Certifying the spin gap of a C₁₁H₁₁ non-Kekulé triradical with one square in the Pariser–Parr–Pople model

The molecule is C₁₁H₁₁, with the SMILES [CH2]C(=C)C(C1=CC=C1)=C([CH2])[CH2]. Its 11 carbons, numbered in that order, have one π orbital each, and the 11 bonds are 1–2–3, 4–5–6–7–8, 9–10, 2–4, 4–9, 5–8 and 9–11. The Hamiltonian is H = −t Σ hᵢⱼ + U Σ nᵢ↑nᵢ↓ + Σ Vᵢⱼ(nᵢ − 1)(nⱼ − 1), where hᵢⱼ = Σσ (c†ᵢσ cⱼσ + h.c.) hops along a bond. Here t = 2.4 eV and U = 11.13 eV. The geometry is idealized as flat, with bonds of 1.4 Å, regular rings, radial bonds from the rings and 120° angles in the chains; 1–2–4–5, 2–4–5–8 and 2–4–9–10 are trans. The last sum has each pair of atoms once. At r Å apart, Vᵢⱼ is the Mataga–Nishimoto form U/(1 + Ur/14.4) rounded to 0.01 eV, which at the shortest distances gives 5.35 eV at 1.40 Å, 4.40 eV at 1.98 Å and 3.87 eV at 2.425 Å.

For 11 π electrons in this finite lattice model, E(S) is the lowest energy with total spin S. Which spin lies lowest, and by how much?

Bounds are rounded outwards (lower ones down, upper ones up). Gaps and ratios come from the rounded numbers.

The Hückel levels are ±5.623, ±4.353, ±3.394, ±1.130 and 0 (three times) eV, so 11 free electrons leave an open shell, with three in the three orbitals at 0 eV. That level is spanned by |1⟩ − |3⟩, |6⟩ − |8⟩ and |10⟩ − |11⟩. Atoms 1, 3, 4, 6, 8, 10 and 11 form one sublattice, against four in the other, so Ovchinnikov's rule suggests S = 3/2. The table has the first four of the six possible spins.

S | multiplets | free electrons | E(S) ≤ (Lanczos vector)
1/2 | 104,544 | −29.00 | −17.672
3/2 | 81,675 | −29.00 | −17.780
5/2 | 24,200 | −26.74 | −16.453
7/2 | 2,904 | −19.95 | −12.116

The trial states suggest Δ = E(1/2) − E(3/2) ≈ 0.108 eV, but a positive lower bound on Δ needs a lower bound on E(1/2) above −17.780 eV. We minimize ⟨H⟩ over moments for which ⟨A†B⟩ is a positive semidefinite matrix, and verify the dual solution in interval arithmetic. The sector enters as ⟨A†Z⟩ = 0 for Z = Σnᵢ − 11 and the total Sᶻ − S and S⁺, which annihilate a multiplet's top state. Moments are averaged over particle–hole conjugation and the symmetry (1↔11, 2↔9, 3↔10, 6↔8). Rung 0 draws A and B from 1, cᵢσ, nᵢ, nᵢ↑nᵢ↓, cᵢ↑cᵢ↓ and the spins Sᵢ, and each later rung adds a family, all together with adjoints, spin-rotated images and i ↔ j.

rung | added | moments | seconds | E(1/2) ≥ | E(3/2) ≥ | Δ ≥ | Δ ≤
0 | – | 258 and 258 | 0.3 | −28.999 | −28.999 | −11.219 | 11.327
1 | nᵢ↓cᵢ↑ on the 11 atoms | 347 and 347 | 0.4 | −21.250 | −20.579 | −3.470 | 2.907
2 | c†ᵢσ cⱼσ′ and cᵢσ cⱼσ′ on the 11 bonds | 817 and 817 | 2.3 | −19.785 | −19.223 | −2.005 | 1.551
3 | Sᶻᵢcⱼ↑ + S⁻ᵢcⱼ↓ on the 11 bonds | 1102 and 1102 | 3.5 | −18.607 | −18.370 | −0.827 | 0.698
4 | nᵢcⱼ↑ on the 11 bonds | 1553 and 1553 | 11 | −18.421 | −18.263 | −0.641 | 0.591
5 | c†ⱼ↓cᵢ↑cᵢ↓ on the 11 bonds | 2161 and 2161 | 23 | −18.339 | −18.191 | −0.559 | 0.519
6 | Sᶻᵢcₖ↑ + S⁻ᵢcₖ↓ on the 13 pairs i, k two bonds apart | 3161 and 3161 | 58 | −18.093 | −18.067 | −0.313 | 0.395

No rung proves Δ > 0: the last leaves 0.421 eV between the bounds on E(1/2), which is 3.9 times the expected gap. The differences of each rung's two lower bounds, −0.671, −0.562, −0.237, −0.158, −0.148 and −0.026 eV from rung 1 on, are only estimates, and rungs 1, 2, 3, 4, 5 and 6 have the sign opposite to the trial states'.

Fixing Sᶻ = 1/2 alone could never prove this order, since the quartet has such a component too. At rung 5 the bound with no condition on the spin is −18.438 eV, against −18.339 eV for S = 1/2.

Some uncertified moments at rung 6, beside the symmetry-averaged trial states', are:

moment | S = 1/2, optimum | S = 1/2, trial | S = 3/2, optimum | S = 3/2, trial
⟨Sᶻ₁⟩ | 0.137 | 0.014 | 0.309 | 0.320
⟨Sᶻ₂⟩ | −0.042 | −0.013 | −0.091 | −0.102
⟨Sᶻ₃⟩ | 0.137 | 0.014 | 0.309 | 0.318
⟨Sᶻ₄⟩ | 0.037 | 0.069 | 0.110 | 0.132
⟨Sᶻ₅⟩ | −0.034 | −0.060 | −0.089 | −0.123
⟨Sᶻ₆⟩ | 0.034 | 0.280 | 0.259 | 0.282
⟨Sᶻ₇⟩ | −0.034 | −0.099 | −0.096 | −0.143
⟨h₁₂⟩ | 1.128 | 1.154 | 1.129 | 1.142
⟨h₂₃⟩ | 1.128 | 1.159 | 1.129 | 1.146
⟨h₂₄⟩ | 0.764 | 0.661 | 0.764 | 0.717
⟨h₄₅⟩ | 1.218 | 1.310 | 1.199 | 1.231
⟨h₅₆⟩ | 0.743 | 0.690 | 0.749 | 0.715
⟨h₆₇⟩ | 1.031 | 1.064 | 1.022 | 1.041
electrons per orbital at −3.394 | 1.878 | 1.866 | 1.879 | 1.875
electrons per orbital at −1.130 | 1.683 | 1.718 | 1.651 | 1.651
electrons per orbital at 0.000 | 1.000 | 1.000 | 1.000 | 1.000
electrons per orbital at 1.130 | 0.317 | 0.282 | 0.349 | 0.349
electrons per orbital at 3.394 | 0.122 | 0.134 | 0.121 | 0.125

For the plain Hubbard model on the same graph, in units of t, the first rungs give these lower bounds on Δ.

model | E(3/2) ≤ | E(1/2) ≤ | difference | rung 1 | rung 2 | rung 3 | rung 4 | rung 5
Hubbard, U = 1t | −9.917 | −9.911 | 0.006 | −0.378 | −0.322 | −0.110 | −0.098 | −0.081
Hubbard, U = 2t | −8.163 | −8.136 | 0.027 | −0.728 | −0.630 | −0.213 | −0.194 | −0.160
Hubbard, U = 4t | −5.730 | −5.664 | 0.066 | −1.118 | −0.973 | −0.319 | −0.292 | −0.248